From density inequalities to an energy bound: Pt⁷⁺

The platinum ion Pt⁷⁺ has 71 electrons and a fixed nucleus, with H = Σᵢ(−½∇ᵢ² − 78/rᵢ) + W (continuum, nonrelativistic, atomic units), where W sums 1/rᵢⱼ over 2485 pairs. A state with density ρ has kinetic energy T ≥ K∫ρ^(5/3) with K = 2.235 (Lieb–Thirring, with Frank, Hundertmark, Jex and Nam's constant), and ⟨W⟩ ≥ D(ρ) − C∫ρ^(4/3) with C = 1.68 (Lieb–Oxford), where D is the Hartree energy. Use them to bound Pt⁷⁺'s lowest energy E.

Bounds are rounded outwards (lower ones down, upper ones up). Gaps and percentages come from the printed numbers.

The Hartree–Fock determinant [Xe] 4f¹⁴ 5d³ ⁴F gives E ≤ −17319. It has T = 17319 against K∫ρ^(5/3) = 12851, and a repulsion 328 below its Hartree energy against the allowance C∫ρ^(4/3) = 717 (ρ spherically averaged). So Lieb–Thirring gives away 4468, or 26% of T, and Lieb–Oxford 389.

Without W, Lieb–Thirring gives E ≥ −1.471 × 78² × 71^(1/3) ≥ −37059, where the exact shells give −78²(2/2 + 8/8 + 18/18 + 32/32 + 11/50) ≥ −25675. To keep W, use D(ρ) ≥ ∫Vρ − D(σ), which drops D(ρ − σ) ≥ 0. Here σ is a sum of Gaussians of charges q and radii a, with the potential V = Σq erf(r/a)/r. Then E ≥ 71μ − D(σ) + ∫min[Kρ^(5/3) − Cρ^(4/3) − (78/r − V + μ)ρ], minimized over ρ at each point. With (q, a) = (1.7, 0.0099), (9.7, 0.048), (26.4, 0.16), (32.5, 0.47) and μ = −6, E ≥ −26602. That is still 927 below the bare shells.

Instead, apply Lieb–Thirring only to a share ε of T, just to tame the concave term, and keep the rest exact. As f(ρ) = εKρ^(5/3) − Cρ^(4/3) ≥ −C²ρ/(4εK), that costs about εT + 71C²/(4εK) = 17319ε + 22.4/ε, which suggests ε ≈ 0.036. The full bound is best at ε = 0.035, which leaves 71 electrons in h = −0.4825∇² − 78/r + V − C²/(0.14K), a shift of about 9.02. Then (q, a) = (1.2, 0.011), (5, 0.043), (15.8, 0.12), (33, 0.36), (15.8, 0.89) gives D(σ) ≤ 6700.75 (the unrounded sum of self-energies near 52.2, 232, 830, 1207, 112 and cross terms near 153, 178, 124, 24.0, 699, 514, 100, 1550, 314, 613) and, per electron, the lower bounds 1s² −2698.02, 2s² −456.03, 2p⁶ −437.94, 3s² −114.96, 3p⁶ −106.57, 3d¹⁰ −90.92, 4s² −33.25, 4p⁶ −29.72, 4d¹⁰ −23.29, 5s² −15.16, 4f¹⁴ −14.85, 5p⁶ −14.05, 5d³ −12.28, so E ≥ −11551.36 − 6700.75 ≥ −18253.

A better line under f is a tangent to its convex envelope g, taken at the local value of σ: f(ρ) ≥ g(σ) + g′(σ)(ρ − σ). For ε = 0.051, g = f above ρ = (C/(2εK))³ = 400, where the determinant has about 19 electrons. Now h = −0.4745∇² − 78/r + V + g′(σ), with (q, a) = (0.16, 0.0057), (1.2, 0.013), (5.2, 0.046), (15.1, 0.12), (33, 0.35), (16.2, 0.88). The tables give its terms at a few radii (adding V's parts as rounded), and then its filled levels beside the unscreened ones.

r | σ | V | g′(σ)
0.01 | 72300 | 16 + 87 + 126 + 142 + 106 + 21 = 498 | 236
0.03 | 8360 | 5 + 40 + 112 + 139 + 106 + 21 = 423 | 32.8
0.1 | 1000 | 2 + 12 + 52 + 115 + 104 + 21 = 306 | −3.40
0.3 | 73.1 | 0.5 + 4.0 + 17.3 + 50.3 + 85.2 + 20.0 = 177.3 | −6.19
1 | 1.21 | 0.2 + 1.2 + 5.2 + 15.1 + 33.0 + 14.4 = 69.1 | −6.19
3 | under 0.001 | 0.05 + 0.40 + 1.73 + 5.03 + 11.00 + 5.40 = 23.61 | −6.19

subshell | electrons | −78²/(1.898n²) | determinant's orbital energy | level ≥
1s | 2 | −3205 | −2640 | −2586.72
2s | 2 | −801 | −448 | −441.90
2p | 6 | −801 | −430 | −426.48
3s | 2 | −356 | −110 | −110.59
3p | 6 | −356 | −101 | −103.13
3d | 10 | −356 | −85.5 | −88.86
4s | 2 | −200 | −27.3 | −30.09
4p | 6 | −200 | −23.6 | −26.80
4d | 10 | −200 | −16.8 | −20.62
5s | 2 | −128 | −7.33 | −12.29
4f | 14 | −200 | −7.78 | −12.27
5p | 6 | −128 | −5.99 | −11.22
5d | 3 | −128 | −4.09 | −9.48

With D(σ) ≤ 6759.72 (the unrounded sum of self-energies near 1.79, 44.2, 235, 758, 1241, 119 and cross terms near 15.3, 20.3, 22.7, 17.0, 3.32, 147, 169, 128, 24.9, 689, 549, 108, 1520, 311, 637) and ∫[σg′(σ) − g(σ)] ≤ 248.60, E ≥ −11063.98 − 6759.72 − 248.60 ≥ −18073. Other shares, with σ refitted, give:

ε | constant shift: E ≥ | tangent: E ≥ | gain
0.01 | −19408 | −19406 | 2
0.03 | −18268 | −18178 | 90
0.1 | −19108 | −18214 | 894
0.2 | −21356 | −18697 | 2659

Evaluating each step in the determinant splits the gap (uncertified):

step | constant, ε = 0.035 | tangent, ε = 0.051
Lieb–Oxford | 389 | 389
Lieb–Thirring on εT | 156 | 228
replacing f by a line | 374 | 127
D(ρ − σ) | 1 | 1
the rest (orbital relaxation, mesh and rounding) | 14 | 9

The pointwise, constant and tangent bounds miss the determinant by 54%, 5.4% and 4.4% of its energy. In the last, Lieb–Oxford causes 52% of the gap. The bound −18073 closes 91% of the bare shells' gap. Onsager's smearing, which needs no share of T, gives the best bound, E ≥ −17635. The pointwise, constant and tangent bounds took 0.2, 0.6 and 4 seconds, but the constant one started from the σ of Onsager's bound, which took 3.